The order of the levels of the Deutsch potential

In the continuum in three dimensions, H = −½∇² + V(r) in atomic units, with V(r) = −(1 − e^(−0.25r))/r. A level's label starts with its number of radial nodes plus ℓ + 1. In what order do the lowest levels come, and how short a proof does each step have?

Bounds are rounded outwards (lower ones down, upper ones up), and each staircase's heights away from the curve that it bounds, sometimes with an extra margin. Gaps between levels come from the printed numbers.

At a fixed energy ε, w = √r times the radial function obeys w″ = Qw in the variable ln r, with Q = (ℓ + ½)² + 2r²(V − ε). By Sturm's theorem its zeros count the sector's levels below ε, and raising Q can only remove zeros. So a staircase above Q can prove that one level is below ε, and a staircase below Q that the next is above. The table lists consecutive levels from a validated integration, with the running number of states, not counting spin. It then gives the gap to the next level, between the middles of their intervals and relative to the lower one's binding energy, a separating ε, and the fewest steps found for the two staircases, with at most 60 each and round radii.

level | E between | states | gap | ε | steps
1s | −0.1106 and −0.1105 | 1 | 36% | −0.082 | 5 + 3
2p | −0.07025 and −0.07024 | 4 | 21% | −0.063 | 10 + 13
2s | −0.05571 and −0.05570 | 5 | 19% | −0.048 | 13 + 9
3d | −0.04511 and −0.04510 | 10 | 14% | −0.042 | 13 + 16
3p | −0.03870 and −0.03869 | 13 | 17% | −0.035 | 17 + 27
3s | −0.03214 and −0.03213 | 14 | 8.6% | −0.0302 | 43 + 19
4f | −0.02938 and −0.02937 | 21 | 8.3% | −0.0281 | 16 + 29
4d | −0.02693 and −0.02692 | 26 | 11% | −0.026 | 41 + 21
4p | −0.02394 and −0.02393 | 29 | – | – | –

Two of these pairs of staircases are written out below. On a step of height ±k², let a be k times its length in ln r. Then y = w′/w becomes k(y + k tanh a)/(k + y tanh a) for +k², and k(y − k tan a)/(k + y tan a) for −k². A finite first step starts w at y = k, and the last step adds a zero if it's entered with y < −k. A wall is an infinitely high step, which starts w at zero or ends the count. Each row gives the radius where a step ends, its height (proved in interval arithmetic), a, the new y and the zeros so far. The proof itself uses unrounded a and y.

For 2p < −0.063, Q = 2.25 − 2r + 0.126r² + 2r e^(−0.25r), and a staircase above Q must give at least one zero:
r | height | a | y | zeros
2.55 | 2.26 | – | 1.503 | 0
3.7 | 0.67 | 0.3047 | 1.131 | 0
4.7 | −0.49 | 0.1675 | 0.7955 | 0
5.7 | −1.46 | 0.2331 | 0.4399 | 0
6.9 | −2.31 | 0.2904 | −0.01312 | 0
11 | −3.09 | 0.8198 | −1.912 | 0
13.5 | −0.86 | 0.1899 | −3.462 | 0
16.5 | 4.09 | 0.4058 | −7.865 | 0
25 | 31.1 | 2.317 | 6.252 | 1
∞ | wall | – | – | 1

For 2s > −0.063, Q = 0.25 − 2r + 0.126r² + 2r e^(−0.25r), and a staircase below Q must give at most one zero:
r | height | a | y | zeros
0.51 | 0.16 | – | 0.4000 | 0
0.97 | −0.05 | 0.1438 | 0.2920 | 0
1.45 | −0.37 | 0.2445 | 0.1252 | 0
1.85 | −0.69 | 0.2024 | −0.04385 | 0
2.3 | −1.1 | 0.2284 | −0.2904 | 0
2.85 | −1.64 | 0.2746 | −0.6956 | 0
3.5 | −2.29 | 0.3109 | −1.387 | 0
4.5 | −3.28 | 0.4551 | −3.635 | 0
13 | −5.65 | 2.522 | −0.9268 | 1
15.5 | −3.45 | 0.3267 | −1.873 | 1
18.5 | 0.16 | 0.07077 | −2.756 | 1
24.5 | 6.73 | 0.7287 | −3.370 | 1
∞ | 26.98 | – | k ≈ 5.194 | 1

For 2s < −0.048, Q = 0.25 − 2r + 0.096r² + 2r e^(−0.25r), and a staircase above Q must give at least two zeros:
r | height | a | y | zeros
1.1 | 0.26 | – | 0.5099 | 0
1.75 | −0.16 | 0.1857 | 0.3507 | 0
2.3 | −0.69 | 0.2270 | 0.1447 | 0
2.9 | −1.25 | 0.2592 | −0.1466 | 0
3.6 | −1.93 | 0.3004 | −0.5965 | 0
4.5 | −2.77 | 0.3714 | −1.447 | 0
8.5 | −3.88 | 1.253 | 6.037 | 1
14.5 | −7.78 | 1.490 | −1.024 | 1
17 | −5.52 | 0.3737 | −2.346 | 1
19.5 | −1.94 | 0.1911 | −3.879 | 1
23.5 | 6.4 | 0.4720 | −8.495 | 1
34 | 43.25 | 2.429 | 7.431 | 2
∞ | wall | – | – | 2

For 3d > −0.048, Q = 6.25 − 2r + 0.096r² + 2r e^(−0.25r), and a staircase below Q must give no zeros:
r | height | a | y | zeros
4.3 | 2.36 | – | 1.536 | 0
5.8 | 0.6 | 0.2318 | 1.180 | 0
7.1 | −0.71 | 0.1704 | 0.8339 | 0
8.6 | −1.85 | 0.2607 | 0.4048 | 0
15 | −2.76 | 0.9242 | −1.358 | 0
17.5 | −1.45 | 0.1856 | −2.009 | 0
20.5 | 1.09 | 0.1652 | −2.684 | 0
26 | 5.83 | 0.5739 | −3.379 | 0
∞ | 19.22 | – | k ≈ 4.384 | 0